The quadrupole polarizability of a Coulomb tail with a modified core, in three dimensions

One particle moves in the 3D continuum with H = −½∇² + V and V = −3/(4r) − (5/4)/(r + 4). The positive function ψ = (1 + r/4) exp(−r) solves Hψ = Eψ with E = −1/2, and so is the ground state. For W = r² P₂(cos θ), bound α = 2⟨Wψ|(H − E)⁻¹|Wψ⟩/⟨ψ|ψ⟩ from both sides, using only averages in ψ. Bounds are rounded outwards. Widths are taken from the printed bounds; other table entries, intermediate steps and diagnostics use unrounded values.

As an exception, percentages come from the printed numbers.

The density ψ² has ⟨r²⟩ = 261/62, ⟨r³⟩ = 1515/124, ⟨r⁴⟩ = 1305/31, ⟨r⁵⟩ = 10395/62 and ⟨r⁶⟩ = 46935/62. With u = rψ′/ψ, ⟨u²r²⟩ = 990/31, ⟨u²r³⟩ = 16065/124 and ⟨u²r⁴⟩ = 36855/62, and by parts ⟨2urᵏ⟩ = −(k + 3)⟨rᵏ⟩. The angular factor Y = P₂(cos θ) has mean square 1/5, and −r²∇²Y = 6Y.

For a trial response Fψ, the energy above E is ½⟨|∇F|²⟩, so Hylleraas's principle reads α ≥ ⟨4FW − |∇F|²⟩. With F = f(r)Y this is (1/5)⟨4fr² − f′² − 6f²/r²⟩. The best multiple of r² gives Kirkwood's α ≥ (1/5)×(2610/31)²/(1305/31) = 1044/31 ≈ 33.67. Adding r³ gives the matrix [1305/31, 4545/31; 4545/31, 19575/31] and source v = (2610/31, 10395/31), so f = 1899r²/2414 + 841r³/2414 and α ≥ (1/5)×183.053 ≈ 36.610.

From above, take any flow J that carries the induced charge, −∇·(ψ²J) = 2ψ²W. Then ⟨4FW − |∇F|²⟩ = ⟨|J|² − |J − ∇F|²⟩, so α ≤ ⟨|J|²⟩ (Thomson's principle), with no need for a gap. For J = aY r̂ + br∇Y, any a(r) fixes 6b = 2r³ + ra′ + (2 + 2u)a, and α ≤ (1/5)⟨a² + 6b²⟩. A purely angular flow gives α ≤ (2/15)⟨r⁶⟩ = 3129/31 ≈ 101.0. For a = cr, the bound is (1/30)[93870/31 − 2×(10440/31)c + Bc²], with B = 4×(990/31) − 15×(261/62) = 4005/62. At c = 464/89 it is α ≤ 117009/2759 ≈ 42.41. Two terms have B = [4005/62, 225; 225, 29340/31] and the source 4v, so a = 8044r/4989 + 5158r²/4989 and α ≤ 1887427/51553 ≈ 36.612.

With n terms on each side (powers 2, 3, 4, 5, … in f, and one lower in a):
n | ms | α ≥ | α ≤ | width/α
1 | 1 | 33.6 | 42.5 | 24%
2 | 3 | 36.61059 | 36.61140 | 0.0022%
3 | 5 | 36.610869 | 36.610944 | 0.00020%
4 | 9 | 36.6108904 | 36.6108991 | 2.4×10⁻⁵%
6 | 18 | 36.61089271 | 36.61089292 | 5.7×10⁻⁷%

Before rounding, the width is exactly ⟨|J − ∇F|²⟩. The flow accounts for 66% of it at n = 1 and 63% at n = 2. Kirkwood's value, 1044/31, is 8.0% too low. Read backwards with the last row, Unsöld's α ≤ 2⟨W²⟩/Δ limits the gap Δ from E to this channel's spectrum to at most 0.4600. The continuum is 1/2 above E, so the channel holds a bound state.